Is there a complete gap above band 1 of an oblique lattice with plane group p2?

An atom in the infinite continuum has H = −∇² + V with

V = −0.8 cos x − 0.6 cos(2x − y).

The coordinates are the phases bᵢ·r of the cell's reciprocal basis, so ∇² = ∂x² + 0.5∂x∂y + 1.5∂y², with energies in units of ħ²b₁²/2m. Reciprocal vectors G = (h, j) have integer entries, and |G|² = h² + 0.5hj + 1.5j². Bound Δ = min E₂(k) − max E₁(k), over the whole Brillouin zone of the primitive cell. Γ is the point k = 0.

Bounds are rounded outwards (lower ones down, upper ones up), and squared distances are rounded up. Percentages and bounds on Δ come from the printed numbers, unless marked “before rounding” or “by slope”.

Term by term, V ≥ v = −(0.8×1 + 0.6×1) = −1.4. Treated as separate oscillators (uncertified), the wells give Δ ≈ 0.65.

well at (in units of π) | per primitive cell | V | curvatures κ | quanta √(2κ) | lowest level
(0, 0) | 1 | −1.40 | 0.210, 3.29 | 0.648, 2.57 | 0.21

Symmetry and time reversal leave 1/2 of the zone, a polygon with corners (3/23, −12/23), (−3/23, 12/23), (14/23, −10/23), (9/23, 10/23) and (9/23, −13/23), where |k|² ≤ 12/23. Plane waves up to a cutoff give upper bounds. On the rest H(k) ≥ d(G) = (|G| − |k|max)² − 1.4. If every d exceeds 0.9, subtracting Σ V|G⟩⟨G|V/(d − 0.9) over them (Schur) gives a lower matrix, whose levels below 0.9 are lower bounds at every k. Where a coarse search puts the edges, the two matrices give:

G² up to | waves | least d | E₁ at (1/2, −1/2) | E₂ at (0, 1/2)
4.5 | 13 | (√6 − 0.722)² − 1.4 ≈ 1.6 | [−0.003, 0.024] | [0.093, 0.127]
9 | 27 | (√12 − 0.722)² − 1.4 ≈ 6.1 | [0.0078, 0.0147] | [0.1140, 0.1152]
18 | 51 | (√19.5 − 0.722)² − 1.4 ≈ 12.2 | [0.010048, 0.010064] | [0.114581, 0.114591]

With 51 waves, the symmetry points and corners show that Δ ≤ 0.115 − 0.01 = 0.105:

k | levels for V = 0 | E₁ | E₂
Γ | 0, 1 (×2) | [−0.308, −0.307] | [0.811, 0.812]
(1/2, 0) | 1/4 (×2) | [−0.265, −0.264] | [0.492, 0.493]
(0, 1/2) | 3/8 (×2) | [−0.007, −0.006] | [0.114, 0.115]
(1/2, −1/2) | 1/2 (×2) | [0.010, 0.011] | [0.159, 0.160]
(3/23, −12/23) | 9/23 (×2) | [−0.007, −0.006] | [0.124, 0.125]
(14/23, −10/23) | 12/23 (×3) | [−0.022, −0.021] | [0.192, 0.193]

In between, use that H(k) − |k|² is affine in k. Cut the domain into six cells and freeze the lowest state of each centre. Its energy is at least E₁ and convex in k, so the corners prove E₁ ≤ 0.112:

corners | top Ritz value there
(0, 0), (−3/23, 12/23), (9/23, 10/23) | −0.275, 0.087, 0.110
(3/23, −12/23), (0, 0), (6/23, −1/23) | 0.080, −0.300, −0.263
(3/23, −12/23), (14/23, −10/23), (6/23, −1/23) | 0.112, 0.062, −0.270
(3/23, −12/23), (14/23, −10/23), (9/23, −13/23) | 0.063, 0.083, 0.016
(6/23, −1/23), (0, 0), (9/23, 10/23) | −0.282, −0.256, 0.077
(6/23, −1/23), (14/23, −10/23), (9/23, 10/23) | −0.249, 0.017, 0.020

For E₂, cut the domain afresh, and in each cell add to the lower matrix a large multiple of the projector on the centre's lowest state. That has rank one, so the least eigenvalue μ is still at most E₂. For any point c, μ − |k − c|² is concave in k, so its least value at the corners bounds the whole cell. With rounded entries this gives E₂ ≥ −0.104:

corners | μ there | c | squared distance to c | least difference
(0, 0), (−3/23, 12/23), (9/23, 10/23) | 0.784, 0.057, 0.171 | (0.02, 0.5) | 0.381, 0.022, 0.133 | 0.035
(3/23, −12/23), (0, 0), (6/23, −1/23) | 0.047, 0.810, 0.600 | (3/23, −12/23) | 0, 0.392, 0.392 | 0.047
(3/23, −12/23), (14/23, −10/23), (6/23, −1/23) | 0.052, 0.186, 0.618 | (0.25, −0.5) | 0.017, 0.147, 0.316 | 0.035
(3/23, −12/23), (14/23, −10/23), (9/23, −13/23) | 0.117, 0.150, 0.155 | (0.34, −0.48) | 0.051, 0.082, 0.012 | 0.066
(6/23, −1/23), (0, 0), (9/23, 10/23) | 0.618, 0.771, 0.165 | (9/23, 10/23) | 0.392, 0.522, 0 | 0.165
(6/23, −1/23), (14/23, −10/23), (9/23, 10/23) | 0.586, 0.173, 0.168 | (0.5, 0) | 0.066, 0.272, 0.272 | −0.104

Conversely, E₁ ≥ 0.010048 at (1/2, −1/2) and E₂ ≤ 0.114591 at (0, 1/2), so Δ ≤ 0.104543. The slack is the distance to that, as a share of its size. Now bisect the worst cell repeatedly, each half keeping its parent's bound if that is better. Here the corner values and distances aren't rounded. For comparison, the last column uses only that √(E + 1.4) has slope at most 1 in k, with at least as many cells.

cells | max E₁ ≤ | min E₂ ≥ | Δ ≥ | slack | time | Δ ≥, by slope
3 + 3 | 0.175 | −0.346 | −0.521 | 598% | 11 ms | −3.166
6 + 6 | 0.112 | −0.101 | −0.213 | 304% | 30 ms | −1.892
24 + 24 | 0.041 | 0.085 | 0.044 | 58% | 0.1 s | −0.707
100 + 100 | 0.0108 | 0.1141 | 0.1033 | 1.2% | 0.6 s | −0.132
400 + 400 | 0.010064 | 0.114581 | 0.104517 | 0.025% | 2.5 s | 0.040

So 0.104517 ≤ Δ ≤ 0.104543, and the gap is complete. Before rounding, the cutoff's uncertainty in the two levels behind the upper bound makes up nearly all of this interval. Discarding the cells whose bounds rule them out puts the maximum within 0.096 of (1/2, −1/2) and the minimum within 0.011 of (0, 1/2), up to symmetry, so the gap is indirect. The oscillator estimate is about 6.2 times the gap.

The same proof at other depths gives:

V scaled by | max E₁ | min E₂ | Δ
0.25 | [0.448, 0.449] | [0.341, 0.342] | [−0.108, −0.106]
0.5 | [0.330, 0.331] | [0.295, 0.296] | [−0.036, −0.034]
0.75 | [0.180, 0.181] | [0.214, 0.215] | [0.033, 0.035]
1 | [0.010048, 0.010064] | [0.114581, 0.114591] | [0.104517, 0.104543]

The gap opens between 0.5 and 0.75 times this depth.